Lowest level of a polyomino of 19 squares with free and attractive walls

· · A B · ·
· C D E · ·
F G H I J K
· · L M N ·
O P Q R S ·

In the union of these 19 unit squares, a particle has the energy ∫|∇ψ|² + ∮αψ², so that ∂ψ/∂n + αψ = 0 on the boundary. Here α = −1.5 along the bottom of OPQRS, the top of JK and the bottom of K; and α = 0 (free, or Neumann) on every other wall. Bound the lowest eigenvalue λ, in the continuum. Where is the coarse lower bound's slack?

Bounds are rounded outwards (lower ones down, upper ones up). Gaps come from the printed bounds.

A constant ψ gives λ ≤ (−1.5×8)/19 = −12/19. Along a straight run of squares, the energy per unit probability is at least the lowest level of an interval with the same length and end coefficients.

direction | runs | length | α at the ends | level ≥
along x | AB | 2 | 0, 0 | 0
along x | CDE, LMN | 3 | 0, 0 | 0
along x | FGHIJK | 6 | 0, 0 | 0
along x | OPQRS | 5 | 0, 0 | 0
along y | ADHLQ, BEIMR | 5 | −1.5, 0 | −2.26
along y | CG | 2 | 0, 0 | 0
along y | F | 1 | 0, 0 | 0
along y | JNS | 3 | −1.5, −1.5 | −2.35
along y | K | 1 | −1.5, −1.5 | −3.93
along y | O, P | 1 | −1.5, 0 | −2.64

No square's two runs are cheaper than K's, so slicing gives λ ≥ −3.93.

From above, try a piecewise bilinear ψ with these corner values:

 ·  ·  0  0  0  ·  ·
 ·  0  0  0  0  ·  ·
 0  0  0  0  3 17 20
 0  0  0  1  2  7 19
 4  4  2  2  2  2  ·
10  9  8  7  7  7  ·

Summed over A to S, ∫|∇ψ|² = (0 + 0 + 0 + 0 + 36 + 0 + 0 + 4 + 28 + 804 + 600 + 16 + 4 + 100 + 184 + 196 + 184 + 150 + 150)/6 = 1228/3 and ∫ψ² = (0 + 0 + 0 + 0 + 36 + 0 + 0 + 4 + 94 + 2274 + 9210 + 64 + 112 + 424 + 1732 + 1288 + 904 + 804 + 804)/36 = 8875/18. The integral of ψ² is 2872/3 where α = −1.5. So λ ≤ −3696/1775 ≤ −2.082.

Hersch's method gives each shared edge its own number p, and adds p∫ψ² over that edge to the energy on one side and −p∫ψ² on the other, which changes nothing in total. Each square then separates into intervals with these Robin coefficients at their ends (α at walls), and λ is at least the lowest square's level. The table gives each interval's two coefficients and its ground state, with rounded constants and coordinates measured within the square, and adds up the exact levels, each rounded down.

square | x ends: ground state | y ends: ground state | level ≥
A | (0, −0.5): cosh(0.772x) | (−1.4, 0): cosh(1.54(1−y)) | −0.60 − 2.36 = −2.96
B | (0.5, 0): cos(0.653(1−x)) | (−1.8, 0): cosh(1.88(1−y)) | 0.42 − 3.56 = −3.14
C | (0, −1.6): cosh(1.71x) | (−0.2, 0): cosh(0.463(1−y)) | −2.92 − 0.22 = −3.14
D | (1.6, −2): cosh(2.01x + 1.1) | (0, 1.4): cos(0.967y) | −4.04 + 0.93 = −3.11
E | (2, 0): cos(1.08(1−x)) | (−2, 1.8): cosh(2.00(1−y) + 1.5) | 1.15 − 4.02 = −2.87
F | (0, −1.6): cosh(1.71x) | (0, 0): 1 | −2.92
G | (1.6, −1.8): cosh(1.81x + 1.4) | (0, 0.2): cos(0.433y) | −3.27 + 0.18 = −3.09
H | (1.8, −1.7): sinh(1.70x + 1.8) | (−0.1, 0): cosh(0.322(1−y)) | −2.88 − 0.11 = −2.99
I | (1.7, −2.4): cosh(2.41x + 0.88) | (1.5, 2): cos(1.63y − 0.74) | −5.80 + 2.65 = −3.15
J | (2.4, −1.1): sinh(0.976x + 0.43) | (1.9, −1.5): sinh(1.48y + 1.0) | −0.96 − 2.20 = −3.16
K | (1.1, 0): cos(0.890(1−x)) | (−1.5, −1.5): cosh(1.98y − 0.99) | 0.79 − 3.93 = −3.14
L | (0, −1.8): cosh(1.88x) | (0.4, 0.1): cos(0.679y − 0.53) | −3.56 + 0.46 = −3.10
M | (1.8, −1): sinh(0.893x + 0.54) | (0.9, −1.5): cosh(1.54y + 0.67) | −0.80 − 2.37 = −3.17
N | (1, 0): cos(0.860(1−x)) | (1.1, −1.9): cosh(1.92y + 0.65) | 0.74 − 3.70 = −2.96
O | (0, −0.4): cosh(0.678x) | (−1.5, 0): cosh(1.62(1−y)) | −0.46 − 2.64 = −3.10
P | (0.4, −0.6): cosh(0.686x + 0.67) | (−1.5, 0): cosh(1.62(1−y)) | −0.48 − 2.64 = −3.12
Q | (0.6, −0.5): sinh(0.440x + 0.94) | (−1.5, −0.4): cosh(1.68(1−y) − 0.24) | −0.20 − 2.83 = −3.03
R | (0.5, −0.3): sin(0.216x + 0.41) | (−1.5, −0.9): cosh(1.78(1−y) − 0.56) | 0.04 − 3.18 = −3.14
S | (0.3, 0): cos(0.522(1−x)) | (−1.5, −1.1): cosh(1.84(1−y) − 0.69) | 0.27 − 3.38 = −3.11

Hence λ ≥ −3.17, set by M. Subdividing tightens this. Each row below uses the optimal p on its grid for the lower bound, and Rayleigh–Ritz with piecewise biquadratic functions for the upper one. Graded parts grow as 1:3:5:… from both ends.

parts per side | numbers p | functions | lower | upper | gap/(−upper) | time
1 | 25 | 103 | −3.14 | −2.93 | 7.2% | 8 ms
2 equal | 126 | 357 | −3.040 | −2.964 | 2.6% | 20 ms
4 graded | 556 | 1321 | −2.998 | −2.977 | 0.71% | 70 ms
8 graded | 2328 | 5073 | −2.9853 | −2.9799 | 0.18% | 0.2 s
16 graded | 9520 | 19873 | −2.9817 | −2.9803 | 0.047% | 1.2 s

With undivided squares, the best p makes all 19 levels equal, and their Lagrange multipliers act as probabilities. On the best trial state the 19 inequalities have a total slack of −2.9803 − (−3.14) ≈ 0.16. The shares, uncertified, are:

square | multiplier | trial probability | slack
K | 82.8% | 84.2% | 48.8%
J | 15.9% | 14.0% | 37.1%
N | 0.5% | 1.0% | 9.7%
I | 0.5% | 0.4% | 2.6%
E | 0.1% | 0.1% | 1.5%
the other 14 together | 0.2% | 0.3% | 0.3%